Weighted clusters for the spin-1/2 XY model on the bond-decorated kagome lattice, Δ = 0

Spins 1/2 sit on the infinite kagome lattice with an extra site on every bond. Its 2D cell has nine sites (A1 to A3, B1 to B6), and B2(0,−1) is B2 shifted by (0,−1) cells. Each cell's twelve bonds are equivalent, with J = 1: A1–B1, A1–B2, A1–B4, A1–B5, A2–B1, A2–B2(0,−1), A2–B3, A2–B6(−1,0), A3–B3, A3–B4, A3–B5(1,−1), A3–B6.
H = Σ J (SˣᵢSˣⱼ + SʸᵢSʸⱼ + Δ SᶻᵢSᶻⱼ) counts each bond once, with Δ = 0 and ħ = 1. Bound the ground-state energy per site, e.

Bounds are rounded outwards (lower ones down, upper ones up). Unless stated otherwise, gaps and percentages come from the printed numbers.

Let t be the mean of ⟨SˣSˣ + SʸSʸ⟩ over the bonds and z that of ⟨SᶻSᶻ⟩ over the bonds. Then e = (4/3)t. One bond splits by its total Sᶻ, with levels −0.5, 0.5, 0. Term by term, e ≥ −(4/3) × 0.5 > −0.6667.

Any state bounds e from above. These repeat a unit along the given cell vectors, perhaps with commuting or disjoint gates on top, so that interval arithmetic can evaluate them on the infinite lattice.
optimized unit | repeated by | e ≤
nine unentangled spins | (1,0) (0,1) | −0.3333
nine spins with 12 commuting gates exp(−iθSᶻSᶻ), one a bond, in local axes | (1,0) (0,1) | −0.3737
one 16-site and one 11-site cluster | (1,0) (1,−3) | −0.3676
one 16-site and one 11-site cluster joined by six 4-site gates | (1,1) (1,−2) | −0.3772

For Anderson's cluster bound, spread one cell's total couplings, 12 for t and 0 for z, over the matching terms in a cluster, to make an operator W. Averaged over its symmetry copies, ⟨W⟩ = 9e in the ground state, so e ≥ λ/9 for its lowest eigenvalue λ. The weights can be tuned, and other terms added with weights that cancel over equivalent places, since neither changes that average. These are six of 50 clusters tried with tuned weights, each the best trade-off of bound and simplicity in its size range, except V, picked as a weaker contrast:
I, A1 with its four neighbours: A1, B1, B2, B4, B5
II, a bond with its four neighbours and one further site: A1, B1, B4, B5, A2, B2, A3
III, B1 with its two neighbours and six further sites: B1, A1, A2, B3, B4, B5, B6(−1,0), B2, B2(0,−1)
IV, a hexagon with its six neighbours: A1, B1, A2, B3, A3, B4, B2, B5, B6, B2(0,−1), B6(−1,0), B5(1,−1)
V, a dodecagon: A1, B2, A2(0,1), B3(0,1), A3(0,1), B5(1,0), A1(1,0), B1(1,0), A2(1,0), B6, A3, B4
VI, B1 with its two neighbours and eleven further sites: B1, A1, A2, B3, B4, A3, B5, B6(−1,0), B2, B2(0,−1), A3(−1,0), A3(−1,1), B6, B5(1,−1)

The table has certified lower bounds on e, with the number of free weights in brackets. The gap is from a row's best bound to the best trial state's energy, relative to that energy's magnitude, 0.3772.
cluster | sites | bonds | equal weights | tuned weights | added pair terms | added four-site terms | gap | seconds
I | 5 | 4 | −0.4083 | none free | none free | none free | 8.2% | <0.1
II | 7 | 6 | −0.4317 | −0.4011 (4) | −0.3991 (8) | −0.3991 (22) | 5.8% | 0.4
III | 9 | 8 | −0.4002 | −0.3944 (6) | −0.3914 (16) | not run | 3.8% | 0.3
IV | 12 | 12 | −0.3950 | −0.3903 (2) | −0.3891 (4) | not run | 3.2% | 0.7
V | 12 | 12 | −0.4294 | none free | none free | none free | 14% | 0.4
VI | 14 | 14 | −0.4071 | −0.3887 (12) | −0.3869 (58) | not run | 2.6% | 25
On VI, tuned weights close 62% of the gap from −0.4071 and added pair terms 6.0%. The 9 sites of III beat the 12 of V by 0.038.

Number the sites of IV from 1 to 12. Each row's terms share its weight evenly.
for | terms | equal weight | mean in a ground state of that W | tuned weight
t | 1–2, 1–6, 2–3, 3–4, 4–5, 5–6 | 6 | −0.278 | 9.5
t | 1–7, 1–8, 3–10, 3–11, 5–9, 5–12 | 6 | −0.315 | 2.5
z | 1–2, 1–6, 2–3, 3–4, 4–5, 5–6 | 0 | −0.050 | −2.8
z | 1–7, 1–8, 3–10, 3–11, 5–9, 5–12 | 0 | −0.070 | 2.8
Equal weights let t be −0.315 on 1–7 but −0.278 on the equivalent 1–2. Tuning gives these two terms the weights 0.42 and 1.6, and both means become −0.293 in a mixture of the tuned W's lowest states. For total Sᶻ = 0, 1, 2, 3, 4, W's lowest levels are −3.5121, −3.4844, −3.3901, −3.1637, −2.5046, and no other sector goes below the least of them. With these rounded weights, interval Cholesky factorization proves W ≥ −3.5122, so e ≥ −0.3903.

That optimum still tells apart operators that the lattice makes equivalent. Added terms equalize the sets (a) and (b) in turn.
set | added terms | mean just before its turn | weight
(a) | SˣSˣ + SʸSʸ on 2–4, 2–6, 4–6 | 0.255 | −1.16
(a) | SˣSˣ + SʸSʸ on 7–8, 9–12, 10–11 | 0.265 | 1.16
(b) | Sᶻ₂Sᶻ₄, Sᶻ₂Sᶻ₆, Sᶻ₄Sᶻ₆ | −0.019 | −0.7
(b) | Sᶻ₇Sᶻ₈, Sᶻ₁₀Sᶻ₁₁, Sᶻ₉Sᶻ₁₂ | −0.006 | 0.7
The four earlier weights are now 7.53, 4.47, −0.29, 0.29. With this rounding, W ≥ −3.5018, so e ≥ −0.3891, a gain of 0.0012. With unrounded weights, the two steps bring 24% and 76% of the gain.

The best lower bound is the table's entry for VI with added pair terms, whose certificate isn't printed. So −0.3869 ≤ e ≤ −0.3772, which is 0.0439 to 0.0536 below the unentangled state's −0.3333. Quantum Monte Carlo on 900 sites at temperature 1/40 gives an uncertified −0.3797 ± 0.0001, 74% of the way from the lower bound to the upper.
uncertified mean | optimum of cluster VI | best trial state | difference × coefficient in e
t | −0.2902 | −0.2829 | 0.0097
z | −0.0571 | −0.0554 | 0.0000
The last column adds up to 0.0097, which is cluster VI's gap.

Retuning cluster IV, without added terms, at other values of Δ gives these bounds, beside its uncertified means:
Δ | e ≥ | t | z
−0.6 | −0.3503 | −0.29 | −0.04
−0.4 | −0.3619 | −0.29 | −0.05
−0.2 | −0.3753 | −0.29 | −0.05
0.2 | −0.4068 | −0.29 | −0.06
0.4 | −0.4246 | −0.29 | −0.07
0.8 | −0.4642 | −0.28 | −0.08
Used as a trial state at another Δ, the original ground state has energy e + ((4/3)z)(Δ), which can't be below that row's bound. Since e ≤ −0.3772, Δ = 0.8 gives z ≥ (−0.4642 + 0.3772)/(16/15) ≥ −0.082 and Δ = −0.6 gives z ≤ (−0.3503 + 0.3772)/(−0.8) ≤ −0.033.